Three bosons in a triple well, in one dimension

Three bosons (ħ = m = 1) move in the continuum on the whole line, in the potential v(x) = −5 exp(−(x + 3)²) − 6 exp(−x²) − 5 exp(−(x − 3)²). They have the Gaussian repulsion w(r) = 4 exp(−4r²). E is the lowest level, and E′ the second level.

Bounds, including those on v, orbital energies and Onsager's cost, are rounded outwards (lower ones down, upper ones up). Gaps come from the printed numbers.

Cutting the line at ±7 with Neumann conditions can only lower E, and v ≥ −0.001 outside. With one, two or three particles out there, their repulsion dropped and the rest bounded as below, the energy is at least −8.092 − 0.001 = −8.093, −4.472 − 2 × 0.001 = −4.474 or −3 × 0.001 = −0.003. So a lower bound for |x| < 7 holds on the whole line, up to −8.093.

Inside the cuts, orbitals 1 to 4 have energies of at least −4.472, −3.620, −3.618, −1.964. Dropping w gives E ≥ −3 × 4.472 = −13.416.

Onsager: w is positive definite, so the three particles with countercharges 0.4, 0.7 and 0.4 at −3, 0 and 3 have energy ≥ 0, self-terms included. In place of their repulsion, v gains 0.4w(|x + 3|) + 0.7w(|x|) + 0.4w(|x − 3|), at a cost of ½(3 + 0.4² + 0.7² + 0.4²)w(0) + 0.56w(3) + 0.16w(6) ≤ 7.621. The new levels inside the cuts give E ≥ −3 × 2.876 − 7.621 = −16.249, worse than dropping w.

A preliminary trial state gives E ≤ −11.7. Bazley's inequality w ≥ P[P(w + c)⁻¹P]⁻¹P − c holds for any projection P and shift c > 0. If P keeps the orbital products with energy under the cutoff −11.7 + 3c, all others stay at or above −11.7, and a finite matrix gives the bound. Projected singly, the pairs in the orbitals (1,1,1), even or odd under exchange, would trade means for harmonic means:
pair | number | ⟨w⟩ | 1/⟨1/(w + 0.2)⟩ − 0.2
(1,1) even | 3 | 2.003 | 0.662
First order is about −13.416 + 3 × 2.003 ≈ −7.407. The cutoff −11.1 keeps six states and gives −11.907. The best trial state's main configurations in the first eight orbitals have these uncertified weights.
orbitals | energy | in that matrix's lowest state | in the best trial state
(1,2,2) | −4.472 − 2 × 3.620 = −11.712 | 0.0101 | 0.4953
(1,3,3) | −4.472 − 2 × 3.618 = −11.708 | 0.0141 | 0.4938
(1,1,3) | −2 × 4.472 − 3.618 = −12.562 | 0.9518 | 0.0100
(3,3,3) | −3 × 3.618 = −10.854 | left out | 0.0003
(1,2,4) | −4.472 − 3.620 − 1.964 = −10.056 | left out | 0.0002
all others | – | 0.0240 | 0.0004

Rayleigh–Ritz with walls at ±7 gives upper bounds, and gaps are relative to w's effect, 1.71.
c | cutoff | Neumann states | lower | upper | gap | time
0.2 | −11.1 | 6 | −11.91 | −11.70 | 12% | 20 ms
1 | −8.7 | 25 | −11.7126 | −11.7077 | 0.29% | 30 ms
2 | −5.7 | 97 | −11.7097 | −11.7085 | 0.070% | 40 ms
3 | −2.7 | 251 | −11.70914 | −11.70876 | 0.022% | 50 ms
5 | 3.3 | 831 | −11.708920 | −11.708856 | 0.0037% | 0.30 s
At the fixed cutoff −2.7, c = 0.15 gives −11.71249, c = 1.5 gives −11.70943, c = 3 gives −11.70914 and c = 3.3 gives only the omitted states' −2.7 − 3 × 3.3 = −12.6. Altogether −11.708920 ≤ E ≤ −11.708856.

The same method encloses the other states.
state | bound without w (inside the cuts) | main orbitals and weight | lower | upper | minus E
second level | −12.564 | (1,1,2), 92% | −10.904 | −10.884 | [0.804856, 0.824920]
third level | −12.562 | (1,1,3), 90% | −10.902 | −10.882 | [0.806856, 0.826920]

Other repulsions give:
w | E | E′ − E
0.4 exp(−4r²) | [−12.8288, −12.8269] | [0.4610, 0.4655]
exp(−4r²) | [−12.119, −12.103] | [0.014, 0.044]
2 exp(−4r²) | [−11.7355, −11.7270] | [0.0620, 0.1095]
6 exp(−4r²) | [−11.70708, −11.70677] | [1.31377, 1.40108]